Do the charges −1, −1 and 1.1 bind at masses 1, 2/3 and 4?

In the 3D continuum (ħ = 1), three particles with masses 1, 2/3 and 4 and charges −1, −1 and 1.1 have
H = p₁²/2 + 3p₂²/4 + p₃²/8 + 1/r₁₂ − 1.1/r₁₃ − 1.1/r₂₃.
E is the bottom of the spectrum at zero total momentum.

Final and intermediate bounds are rounded outwards (lower ones down, upper ones up), with their coefficients rounded in the safe direction and the masses around a fixed centre up. Percentages come from the printed numbers.

1. The threshold. The atom 13 has reduced mass 0.8 and energy −0.484 and the atom 23 has reduced mass 4/7 and energy −121/350, so binding means E < −0.484. Far away, particle 2 feels −1/(10r), which guarantees some binding but not how much.

2. One exponential. Any state's mean energy bounds E from above. Put r₁₂ = x + y, r₁₃ = x + z, r₂₃ = y + z, with volume r₁₂r₁₃r₂₃ dx dy dz. For the weight exp(−αx − βy − γz), let Π = αβγ. In units of 1/Π³, the overlap (the integral of 1) is 2(α + β + γ)(αβ + αγ + βγ) − 4Π, and the integral of 1/r₁₂ is 2α²β² + (α + β + γ)Π. By parts, ψ = e^(−F) has ⟨p²⟩ = ⟨∇²F⟩/2. Between two exponentials with exponents a, b and a′, b′ at a particle, its p² gives (a + b)(a′ + b′) − (ab′ + a′b)(1 − cos θ), with θ the angle there, and the integral of 1 − cos θ₁ is 4α²(β + γ). Take ψ = exp(−4r₁₃ − r₂₃/2).
ψ² has (α, β, γ) = (8, 1, 9), Π = 72 and overlap 2·18·89 − 4·72 = 2916. 1/r₁₂ gives 2·8² + 1296 = 1424, 1/r₁₃ gives 2·72² + 1296 = 11664 and 1/r₂₃ gives 2·9² + 1296 = 1458.
Then p₁² gives 4·11664 = 46656, p₂² gives (1/2)·1458 = 729 and p₃² gives 4·11664 + (1/2)·1458 = 47385. The kinetic energy is (1/2)·46656 + (3/4)·729 + (1/8)·47385 = 238383/8 and the net attraction is −1424 + 1.1·11664 + 1.1·1458 = 13010.2.
Multiplying the exponents by λ gives ⟨H⟩ ≤ 10.2188λ² − 4.46165λ. At λ ≈ 0.2183, E ≤ −4.46165²/(4·10.2188) ≤ −0.48700. That is 0.62% below −0.484.

3. Two exponentials. Take ψ = φ + 0.8χ, with φ = exp(−6r₁₃ − r₂₃) and χ = exp(2r₁₂ − 5r₁₃ − 6r₂₃).
φ² has (α, β, γ) = (12, 2, 14), Π = 336 and overlap 2·28·220 − 4·336 = 10976. 1/r₁₂ gives 2·24² + 9408 = 10560, 1/r₁₃ gives 2·168² + 9408 = 65856 and 1/r₂₃ gives 2·28² + 9408 = 10976.
Then p₁² gives 6·65856 = 395136, p₂² gives 10976 and p₃² gives 6·65856 + 10976 = 406112. The kinetic energy is (1/2)·395136 + (3/4)·10976 + (1/8)·406112 = 256564 and the net attraction is −10560 + 1.1·65856 + 1.1·10976 = 73955.2.
φχ has (α, β, γ) = (9, 5, 18), Π = 810 and overlap 2·32·297 − 4·810 = 15768. 1/r₁₂ gives 2·45² + 25920 = 29970, 1/r₁₃ gives 2·162² + 25920 = 78408 and 1/r₂₃ gives 2·90² + 25920 = 42120. The three 1 − cos θ give 7452, 2700 and 18144.
Then p₁² gives 18·15768 + 12·7452 = 373248, p₂² gives 4·15768 + 2·2700 = 68472 and p₃² gives 77·15768 − 41·18144 = 470232. The kinetic energy is (1/2)·373248 + (3/4)·68472 + (1/8)·470232 = 296757 and the net attraction is −29970 + 1.1·78408 + 1.1·42120 = 102610.8.
χ² has (α, β, γ) = (6, 8, 22), Π = 1056 and overlap 2·36·356 − 4·1056 = 21408. 1/r₁₂ gives 2·48² + 38016 = 42624, 1/r₁₃ gives 2·132² + 38016 = 72864 and 1/r₂₃ gives 2·176² + 38016 = 99968.
Then p₁² gives −2·42624 + 5·72864 = 279072, p₂² gives −2·42624 + 6·99968 = 514560 and p₃² gives 5·72864 + 6·99968 = 964128. The kinetic energy is (1/2)·279072 + (3/4)·514560 + (1/8)·964128 = 645972 and the net attraction is −42624 + 1.1·72864 + 1.1·99968 = 147491.2.
Relative to φ², the other two have the weights 1.6·(56/135)³ ≈ 0.11420438 and 0.64·(7/22)³ ≈ 0.020616078. The sums are about 13218.124 for the norm, 303772.36 for the kinetic energy and 88714.493 for the attraction.
Multiplying the exponents by λ gives ⟨H⟩ ≤ 22.9816λ² − 6.71157λ. At λ ≈ 0.1460, E ≤ −6.71157²/(4·22.9816) ≤ −0.49001.

4. Bazley's lower bound. Since p₃² = (p₁ + p₂)² = 0.53p₁² − 53p₂²/47 + (100/47)(0.47p₁ + p₂)², the kinetic energy is at least that of masses 0.884 and 0.821 around a fixed centre. Without 1/r₁₂ the ground state is exp(−0.9724r₁₃ − 0.9031r₂₃), at −0.53482 − 0.496705 = −1.031525, and the next level is 0.37252875 higher. The bare ground state has ⟨r₁₂⟩ = 3/1.9448 + 3/1.8062 − (3·0.9724² + 7·0.9724·0.9031 + 3·0.9031²)/(2·1.8755³) ≤ 2.338, so by Cauchy–Schwarz 1/r₁₂ is at least 1/2.338 times its projector. That lifts this one state and leaves the next level where it is.
E ≥ −1.031525 + min(1/2.338, 0.37252875) ≥ −0.65900.

Result: −0.65900 ≤ E ≤ −0.49001. The system is bound by at least 0.49001 − 0.484 = 0.00601, or about 1.2% of the atom's binding energy. A large basis gives −0.49193 (uncertified), so the proof finds about 76% of the binding.
Step 3's state has ⟨1/r₁₂⟩ ≤ 0.165, ⟨1/r₁₃⟩ ≈ 0.843 and ⟨1/r₂₃⟩ ≈ 0.197. So it stays below −0.484 while the coefficient of 1/r₁₂ is under 1 + 0.00601/0.165 ≥ 1.036.

Second case. Three particles with masses 1, 2/3 and 4 and charges −1, −0.95 and 1.1 have
H = p₁²/2 + 3p₂²/4 + p₃²/8 + 0.95/r₁₂ − 1.1/r₁₃ − 1.045/r₂₃.

1. The threshold. The atom 13 has reduced mass 0.8 and energy −0.484 and the atom 23 has reduced mass 4/7 and energy −43681/140000, so binding means E < −0.484. Far away, particle 2 feels −0.095/r, which guarantees some binding but not how much.

2. One exponential. Take ψ = exp(−9r₁₃/2 − r₂₃/2).
ψ² has (α, β, γ) = (9, 1, 10), Π = 90 and overlap 2·20·109 − 4·90 = 4000. 1/r₁₂ gives 2·9² + 1800 = 1962, 1/r₁₃ gives 2·90² + 1800 = 18000 and 1/r₂₃ gives 2·10² + 1800 = 2000.
Then p₁² gives (9/2)·18000 = 81000, p₂² gives (1/2)·2000 = 1000 and p₃² gives (9/2)·18000 + (1/2)·2000 = 82000. The kinetic energy is (1/2)·81000 + (3/4)·1000 + (1/8)·82000 = 51500 and the net attraction is −0.95·1962 + 1.1·18000 + 1.045·2000 = 20026.1.
Multiplying the exponents by λ gives ⟨H⟩ ≤ 12.875λ² − 5.00652λ. At λ ≈ 0.1944, E ≤ −5.00652²/(4·12.875) ≤ −0.48670. That is 0.56% below −0.484.

3. Two exponentials. Take ψ = φ + 0.8χ, with φ = exp(−7r₁₃ − r₂₃) and χ = exp(2r₁₂ − 6r₁₃ − 6r₂₃).
φ² has (α, β, γ) = (14, 2, 16), Π = 448 and overlap 2·32·284 − 4·448 = 16384. 1/r₁₂ gives 2·28² + 14336 = 15904, 1/r₁₃ gives 2·224² + 14336 = 114688 and 1/r₂₃ gives 2·32² + 14336 = 16384.
Then p₁² gives 7·114688 = 802816, p₂² gives 16384 and p₃² gives 7·114688 + 16384 = 819200. The kinetic energy is (1/2)·802816 + (3/4)·16384 + (1/8)·819200 = 516096 and the net attraction is −0.95·15904 + 1.1·114688 + 1.045·16384 = 128169.28.
φχ has (α, β, γ) = (11, 5, 20), Π = 1100 and overlap 2·36·375 − 4·1100 = 22600. 1/r₁₂ gives 2·55² + 39600 = 45650, 1/r₁₃ gives 2·220² + 39600 = 136400 and 1/r₂₃ gives 2·100² + 39600 = 59600. The three 1 − cos θ give 12100, 3100 and 25600.
Then p₁² gives 28·22600 + 14·12100 = 802200, p₂² gives 4·22600 + 2·3100 = 96600 and p₃² gives 96·22600 − 48·25600 = 940800. The kinetic energy is (1/2)·802200 + (3/4)·96600 + (1/8)·940800 = 591150 and the net attraction is −0.95·45650 + 1.1·136400 + 1.045·59600 = 337909/2.
χ² has (α, β, γ) = (8, 8, 24), Π = 1536 and overlap 2·40·448 − 4·1536 = 29696. 1/r₁₂ gives 2·64² + 61440 = 69632, 1/r₁₃ gives 2·192² + 61440 = 135168 and 1/r₂₃ gives 2·192² + 61440 = 135168.
Then p₁² gives −2·69632 + 6·135168 = 671744, p₂² gives −2·69632 + 6·135168 = 671744 and p₃² gives 6·135168 + 6·135168 = 1622016. The kinetic energy is (1/2)·671744 + (3/4)·671744 + (1/8)·1622016 = 1042432 and the net attraction is −0.95·69632 + 1.1·135168 + 1.045·135168 = 223784.96.
Relative to φ², the other two have the weights 1.6·(112/275)³ ≈ 0.1080876 and 0.64·(7/24)³ ≈ 0.01587963. The sums are about 19298.34 for the norm, 596545.4 for the kinetic energy and 149984.8 for the attraction.
Multiplying the exponents by λ gives ⟨H⟩ ≤ 30.9118λ² − 7.77190λ. At λ ≈ 0.1257, E ≤ −7.77190²/(4·30.9118) ≤ −0.48850.

4. Bazley's lower bound. Since p₃² = (p₁ + p₂)² = 0.55p₁² − 11p₂²/9 + (20/9)(0.45p₁ + p₂)², the kinetic energy is at least that of masses 0.880 and 0.838 around a fixed centre. Without 0.95/r₁₂ the ground state is exp(−0.968r₁₃ − 0.87571r₂₃), at −0.5324 − 0.457558475 = −0.989958475, and the next level is 0.34316885625 higher. The bare ground state has ⟨r₁₂⟩ = 3/1.936 + 3/1.75142 − (3·0.968² + 7·0.968·0.87571 + 3·0.87571²)/(2·1.84371³) ≤ 2.382, so by Cauchy–Schwarz 0.95/r₁₂ is at least 0.95/2.382 times its projector.
E ≥ −0.989958475 + min(0.95/2.382, 0.34316885625) ≥ −0.64679.

Result: −0.64679 ≤ E ≤ −0.48850. The system is bound by at least 0.48850 − 0.484 = 0.0045, or about 0.93% of the atom's binding energy. A large basis gives −0.48983 (uncertified), so the proof finds about 77% of the binding.
Step 3's state has ⟨1/r₁₂⟩ ≤ 0.143, ⟨1/r₁₃⟩ ≈ 0.857 and ⟨1/r₂₃⟩ ≈ 0.163. So it stays below −0.484 while the coefficient of 1/r₁₂ is under 0.95 + 0.0045/0.143 ≥ 0.981.